The ground-state spin of Fe₉ as a 9-site fragment of the face-centred cubic lattice

Sites 1, 2, 8 are Fe³⁺ (s = 5/2); sites 3…7, 9 are Fe²⁺ (s = 2). H = Σ J Sᵢ·Sⱼ over 13 bonds (model values, cm⁻¹):
J = 10 on 1–8, 2–8
J = 6 on 1–6, 2–7, 6–8, 7–8
J = −2 on 3–5, 3–9, 4–5, 4–9, 5–6, 5–7, 5–9
Without diagonalizing, which total spin from 1/2 to 39/2 has the least energy E(S)? M is the total Sᶻ.

Bounds are rounded outwards (lower ones down, upper ones up) unless marked “about”. Differences and the percentage come from the printed bounds.

Lieb–Mattis fails on the loop 1–6–8–1, with its 3 antiferromagnetic bonds. A best collinear state turns 8 down and frustrates 1–6, 2–7, for an energy −301 + 2×60 = −181 and |M| = 29/2. Others tie with it at |M| = 19/2.

S(A) sums the spins on the sites A, and a ⊗ b → c gives the sizes of two spins and of their sum. In a coupled state Sᵢ acts as gᵢS(A) (projection theorem), with g = 1 at first. Joining A to B adds the energy K times the product S(A)·S(B), where K = Σ J gᵢgⱼ over the bonds between them:
  Align S(1,2) to 5: g = 1/2.
  Align S(3…7,9) to 12: g = 1/6, inner bonds −7×2×4 = −56.
  S(1,2) with S₈, 5 ⊗ 5/2 → 5/2: product (8.75 − 30 − 8.75)/2 = −15, K = 2×10×(1/2) = 10, energy −150; g scales by (30 − 15)/8.75 = 12/7 and −5/7.
  S(1,2,8) with S(3…7,9), 5/2 ⊗ 12 → 19/2: product (99.75 − 8.75 − 156)/2 = −32.5, K = 2×6×(1/6)×(6/7) + 2×6×(−5/7)×(1/6) = 2/7, energy −65/7.
So min E ≤ −56 − 150 − 65/7 = −1507/7, with S = 19/2. A matrix-product state certifies E(19/2) ≤ −226.71. Any sector with a lower bound above that is out.

Split H − 21.6M into solvable pieces, whose minima add up to a lower bound. M′ is a piece's own M:
  2.4 S₁·S₆ − 10.8M′ is least at 5/2 ⊗ 2 → 7/2: 2.4×0.5 − 10.8×(7/2) = −36.6; likewise S₂·S₇
  −2 S₃·S₅ is least at 2 ⊗ 2 → 4: 2×(−4) = −8; likewise S₄·S₅
  −2 S₃·S₉ is least at 2 ⊗ 2 → 4: 2×(−4) = −8; likewise S₄·S₉
  −2 S₅·S₆ is least at 2 ⊗ 2 → 4: 2×(−4) = −8; likewise S₅·S₇
  −2 S₅·S₉ is least at 2 ⊗ 2 → 4: 2×(−4) = −8
  4 S₈·S(1,2) is least at 5/2 ⊗ 5 → 5/2: 4×(−15) = −60
  2.4 S₈·S(1,2,6,7) is least at 5/2 ⊗ 9 → 13/2: 2.4×(−25) = −60
  1.8 S(1,6,8)² − 10.8M′ is least at spin 2: 1.8×6 − 10.8×2 = −10.8; likewise S(2,7,8)²
Bonds in several pieces get their full J: 3.6 + 2.4 = 6 on 1–6, 6–8; 4 + 3.6 + 2.4 = 10 on 1–8 (and bonds equivalent by symmetry). The pieces' fields total 2×10.8 = 21.6 on 1, 2, 6, 7, 8; 0 on 3, 4, 5, 9. The field missing on single spins costs at most 4×21.6×2 = 172.8. Subtract the squares' s(s+1) terms, 84.6. The sum is −2×36.6 − 2×8 − 2×8 − 2×8 − 8 − 60 − 60 − 2×10.8 − 172.8 − 84.6 = −528.2, so at M = S, E(S) ≥ −528.2 + 21.6S. That reaches −226.71 at S ≈ 13.96, and excludes S ≥ 29/2.

A moment bound minimizes ⟨H⟩ requiring only ⟨O†O⟩ ≥ 0 for spin polynomials O of a given degree (at degree 3, scalars and vectors on connected sites), and that S² acts as S(S+1) in the moments used. Optimality adds two facts about a sector's lowest state: ⟨[H, Sᵢ·Sⱼ×Sₖ]⟩ = 0, and ⟨[O, [H, O]]⟩ ≥ 0 for O = Σ c Sᵢ·Sⱼ. Certified bounds on E(S) (costs are for S = 19/2), with a dash where one wasn't run:
S | multiplets | degree 1 (19 moments, <0.1 s) ≥ | degree 2 (282, 0.2 s) ≥ | + optimality (282, 0.3 s) ≥ | + degree 3 (1058, 1 s) ≥ | trial ≤
1/2 | 12,630 | −219.03 | – | – | – | –
3/2 | 23,700 | −225.47 | – | – | – | –
5/2 | 31,950 | −232.72 | −193.96 | – | – | –
7/2 | 36,650 | −240.61 | −200.58 | – | – | –
9/2 | 37,696 | −248.00 | −207.35 | – | – | –
11/2 | 35,553 | −254.59 | −213.26 | – | – | –
13/2 | 31,086 | −260.50 | −218.40 | – | – | –
15/2 | 25,335 | −265.84 | −222.95 | – | – | –
17/2 | 19,290 | −270.63 | −226.86 | −226.52 | −224.60 | −223.99
19/2 | 13,721 | −274.78 | −229.10 | −228.77 | −227.03 | −226.71
21/2 | 9100 | −278.05 | −227.82 | −227.59 | −225.99 | −225.67
23/2 | 5607 | −280.07 | −224.86 | – | – | –
25/2 | 3192 | −280.58 | −219.94 | – | – | –
27/2 | 1665 | −279.50 | −212.76 | – | – | –
The spins not listed are already excluded.

Degree 1 removes S = 1/2 and 3/2; degree 2 removes S = 5/2 to 15/2, 23/2, 25/2 and 27/2; optimality removes S = 17/2; degree 3 removes S = 21/2. E(19/2) is enclosed to 0.32 cm⁻¹ (0.14% of 226.71). So the ground state has S = 19/2. The lowest level of another spin lies between −225.99 + 226.71 = 0.72 and −225.67 + 227.03 = 1.36 cm⁻¹ higher. In H − hM, no higher spin crosses before h = 0.72 cm⁻¹, about 0.77 T at g = 2 (0.9337 cm⁻¹ per tesla).

Uncertified mean ⟨Sᶻᵢ⟩ at M = S = 19/2 in the last relaxation (trial state in brackets): −0.91 (−0.96) on {1,2}, 1.97 (1.97) on {3,4}, 1.95 (1.95) on {5}, 1.77 (1.78) on {6,7}, −0.06 (−0.003) on {8}, 1.97 (1.97) on {9}. Over all sites they add up to M, apart from rounding.